Proving the ground-state spin of a dimer of e_g ions with three electrons as the crystal field varies

The cluster has four orbitals and three electrons, with model parameters in eV:
- ion A: orbitals z² and x²−y² at ε = 0, with z² raised by 1; U = 2.5, J = 0.5
- ion B: orbitals z² and x²−y² at ε = −1, with z² raised by 1; U = 2.5, J = 0.5
Each atom has Σ εᵢnᵢ + U Σ nᵢ↑nᵢ↓, plus Kanamori's (U − 5J/2)nᵢnⱼ − 2J Sᵢ·Sⱼ + J(c†ᵢ↑c†ᵢ↓cⱼ↓cⱼ↑ + h.c.) for each pair of its orbitals. The hopping −t Σσ (c†ᵢσ cⱼσ + h.c.) has t = 0.6 for A(z²)–B(z²); t = 0.15 for A(x²−y²)–B(x²−y²).

Let H(λ) be this Hamiltonian with λ eV added to the levels of A(z²) and B(z²). E(S) is the finite model's lowest energy with three electrons and total spin S. Which spin is lowest at each point of 0 ≤ λ ≤ 1.5?

Lower bounds are rounded down, intervals where the spin is proved are rounded inwards, and those that contain a crossing outwards. Percentages come from the printed intervals.

Values on a grid prove nothing in between, but each E is a minimum of functions linear in λ, and so is concave. It therefore lies above the chord through any two lower bounds, between their points, and below the straight line ⟨H(λ)⟩ of any one trial state, whose slope is that state's occupation of the raised orbitals. The lower bounds below come from verified Cholesky factorizations (the numbers of multiplets are 20 for S = 1/2 and four for S = 3/2; 0.06 s in all), and the lines from the lowest state at each point, rounded upwards.

λ | E(1/2) ≥ | line above E(1/2) | E(3/2) ≥ | line above E(3/2)
0 | −0.2324 | −0.2323 + 1.0003λ | −0.2811 | −0.281 + 1.0001λ
0.5 | 0.2677 | −0.2322 + 1.0002λ | 0.2189 | −0.281 + 1.0001λ
0.6 | 0.3677 | −0.2322 + 1.0002λ | 0.3189 | −0.281 + 1.0001λ
0.68 | 0.4008 | 0.3668 + 0.0502λ | 0.3989 | −0.281 + 1.0001λ
1.5 | 0.4273 | 0.3959 + 0.021λ | 1.2189 | −0.281 + 1.0001λ

Between λ = 1.5 and 0.68, the chord under E(3/2) minus the line 0.3959 + 0.021λ above E(1/2) goes from 0.7915 to −0.01128, which gives S = 1/2 from 1.5 down to 0.692. The points were chosen one at a time, each near the middle of a long stretch that was still open. Using every interval's chords and the lines from its two ends, they decide this much:

point added | proved | share of the range left open
0 and 1.5 | S = 3/2 on (0, 0.08); S = 1/2 on (0.7, 1.5) | 41%
0.5 | S = 3/2 on (0, 0.55); S = 1/2 on (0.7, 1.5) | 10%
0.6 | S = 3/2 on (0, 0.652); S = 1/2 on (0.692, 1.5) | 2.7%
0.68 | S = 3/2 on (0, 0.68178); S = 1/2 on (0.68215, 1.5) | 0.025%

The quartet and the doublet cross somewhere in 0.68178 ≤ λ ≤ 0.68215. At λ = 0.68 their lines' slopes are 1.0001 and 0.0502, so raising λ favours the doublet.